Weighted clusters for the spin-1/2 Heisenberg model on the body-centred tetragonal lattice, J = (1, 0.2)

Spins 1/2 sit on the infinite body-centred tetragonal lattice (square layers, each over the squares' centres of the last). Its 3D cell has one site (A), and A(0,0,1) is A shifted by (0,0,1) cells. Each cell's six bonds form two symmetry classes:
class 1, J₁ = 1: A–A(0,0,1), A–A(1,−1,0) (in a layer, making sheets)
class 2, J₂ = 0.2: A–A(1,0,0), A–A(0,1,0), A–A(1,0,1), A–A(0,1,1) (between layers, making a connected net)
H = Σ J Sᵢ·Sⱼ counts each bond once, with ħ = 1. Bound the ground-state energy per site, e.

Bounds are rounded outwards (lower ones down, upper ones up), and a tiny safety margin can shift even round values. Gaps and percentages come from the printed numbers.

Let c₁, c₂ be the means of ⟨S·S⟩ over each class. Then e = 2c₁ + 0.8 c₂. Adding angular momenta shows 4c₁ ≥ −3/2 on a four-arm star (A, A(0,0,1), A(0,0,−1), A(1,−1,0), A(−1,1,0)) and 4c₁ + 4c₂ ≥ −2 on a square pyramid (A, A(1,0,0), A(0,1,1), A(0,1,0), A(1,0,1)). Multiplying by 0.3 and 0.2 and summing gives e ≥ −0.8500.

Any state bounds e from above. These repeat a unit along the given cell vectors, perhaps with commuting or disjoint gates on top, so that interval arithmetic can evaluate them on the infinite lattice.
optimized unit | repeated by | e ≤
two unentangled spins | (1,0,0) (1,−1,1) (0,1,1) | −0.5 + 10⁻⁶
two spins with 12 commuting gates exp(−iθSᶻSᶻ), one a bond, in local axes | (1,0,0) (1,−1,1) (0,1,1) | −0.6404
one 14-site cluster | (2,1,1) (2,−3,−1) (1,0,2) | −0.6179
one 14-site cluster joined by three 4-site gates | (2,1,1) (2,−3,−1) (1,0,2) | −0.6572

For Anderson's cluster bound, spread one cell's total couplings, 2 for c₁ and 0.8 for c₂, over the matching terms in a cluster, to make an operator W. Averaged over its symmetry copies, ⟨W⟩ = e in the ground state, so e ≥ λ for its lowest eigenvalue λ. The weights can be tuned, and other terms added with weights that cancel over equivalent places, since neither changes that average. These are six of 50 clusters tried with tuned weights, each the best trade-off of bound and simplicity in its size range, except IV, picked as a weaker contrast:
I, a triangle with two of its 22 neighbours: A, A(1,0,0), A(0,1,0), A(1,0,1), A(0,1,1)
II, a triangle with five of its 22 neighbours: A, A(1,0,0), A(0,1,0), A(0,0,−1), A(1,0,1), A(0,1,1), A(1,−1,0), A(−1,1,0)
III, a triangle with seven of its 22 neighbours: A, A(1,0,0), A(0,1,0), A(0,0,−1), A(1,1,1), A(1,0,1), A(0,1,1), A(0,0,1), A(1,−1,0), A(−1,1,0)
IV, A with eight of its twelve neighbours and two further sites: A, A(1,0,0), A(−1,0,0), A(0,1,0), A(0,−1,0), A(1,0,1), A(−1,0,−1), A(0,1,1), A(0,−1,−1), A(1,1,1), A(−1,−1,−1)
V, A with its twelve neighbours: A, A(0,0,1), A(0,0,−1), A(1,−1,0), A(−1,1,0), A(1,0,0), A(−1,0,0), A(0,1,0), A(0,−1,0), A(1,0,1), A(−1,0,−1), A(0,1,1), A(0,−1,−1)
VI, A with its twelve neighbours and two further sites: A, A(1,0,0), A(−1,0,0), A(0,1,0), A(0,−1,0), A(1,0,1), A(−1,0,−1), A(0,1,1), A(0,−1,−1), A(1,1,1), A(−1,−1,−1), A(0,0,1), A(0,0,−1), A(1,−1,0), A(−1,1,0)

The table has certified lower bounds on e, with the number of free weights in brackets. The gap is from a row's best bound to the best trial state's energy, relative to that energy's magnitude, 0.6572.
cluster | sites | bonds by class | equal weights | tuned weights | added pair terms | added four-site terms | gap | seconds
I | 5 | 4+4 | −1.0001 | none free | none free | none free | 52% | <0.1
II | 8 | 7+10 | −0.9313 | −0.8371 (8) | −0.8365 (11) | −0.8340 (73) | 27% | 0.2
III | 10 | 8+16 | −0.8764 | −0.7551 (3) | −0.7541 (4) | −0.7531 (14) | 15% | 0.4
IV | 11 | 8+16 | −1.0001 | −1.0001 (1) | −1.0001 (2) | −1.0001 (4) | 52% | 0.1
V | 13 | 12+24 | −0.9184 | −0.7531 (2) | −0.7529 (3) | −0.7523 (14) | 14% | 2
VI | 15 | 12+32 | −0.9177 | −0.7531 (3) | −0.7528 (6) | not run | 15% | 7
On V, tuned weights close 63% of the gap from −0.9184, added pair terms 0.077% and added four-site terms 0.23%. The 10 sites of III beat the 11 of IV by 0.247.

Number the sites of III from 1 to 10. Each row's terms share its weight evenly.
for | terms | equal weight | mean in a ground state of that W | tuned weight
c₁ | 1–4, 1–8, 1–9, 1–10 | 1 | −0.375 | 1.98
c₁ | 2–3, 2–6, 3–7, 6–7 | 1 | −0.499 | 0.02
c₂ | 1–2, 1–3, 1–6, 1–7 | 0.2 | −0.0003 | 0.49
c₂ | 2–4, 2–9, 3–4, 3–10, 6–8, 6–9, 7–8, 7–10 | 0.4 | −0.007 | 0.31
c₂ | 2–5, 3–5, 5–6, 5–7 | 0.2 | −0.001 | 0
Equal weights let c₁ be −0.499 on 2–3 but −0.375 on the equivalent 1–4. Tuning gives these two terms the weights 0.0050 and 0.50, and both means become −0.372 in a mixture of the tuned W's lowest states. For total Sᶻ = 0, 1, 2, 3, 4, W's lowest levels are −0.7552, −0.7552, −0.7552, −0.7544, −0.7533, and no other sector goes below the least of them. With these rounded weights, interval Cholesky factorization proves W ≥ −0.7553, so e ≥ −0.7553. The table's −0.7551 comes from a separate certificate, with the weights tuned to seven decimals.

That optimum still tells apart operators that the lattice makes equivalent. Added terms equalize the set below.
added terms | mean beforehand | weight
S·S on 2–7, 3–6 | 0.244 | −0.452
S·S on 4–9, 4–10, 8–9, 8–10 | 0.247 | 0.452
The five earlier weights are now 1.984, 0.016, 0.486, 0.314, 0. With this rounding, W ≥ −0.7541, so e ≥ −0.7541, a gain of 0.0012.

The best lower bound is the table's entry for V with added four-site terms, whose certificate isn't printed. So −0.7523 ≤ e ≤ −0.6572, which is 0.1572 to 0.2523 below the unentangled state's −0.5. Diagonalizing 15 sites with periods (2,1,2) (2,−1,−1) (1,−2,1) gives an uncertified −0.5624, which the upper bound rules out for the infinite lattice.
uncertified mean | optimum of cluster V | best trial state | difference × coefficient in e
c₁ | −0.3738 | −0.3286 | 0.0904
c₂ | −0.0057 | 0.0000 | 0.0046
The last column adds up to 0.0950, which differs from cluster V's gap of 0.0951 owing to rounding.

Retuning cluster V, without added terms, at other values of J₂ gives these bounds, beside its uncertified means:
J₂ | e ≥ | c₁ | c₂
−0.4 | −0.7619 | −0.37 | 0.01
−0.2 | −0.7530 | −0.37 | 0.01
0 | −0.7501 | −0.38 | 0.00
0.4 | −0.7627 | −0.37 | −0.02
0.6 | −0.7811 | −0.35 | −0.03
1 | −0.8751 | −0.15 | −0.15
Used as a trial state at another J₂, the original ground state has energy e + (4c₂)(J₂ − 0.2), which can't be below that row's bound. Since e ≤ −0.6572, J₂ = 1 gives c₂ ≥ (−0.8751 + 0.6572)/3.2 ≥ −0.069 and J₂ = −0.4 gives c₂ ≤ (−0.7619 + 0.6572)/(−2.4) ≤ 0.044.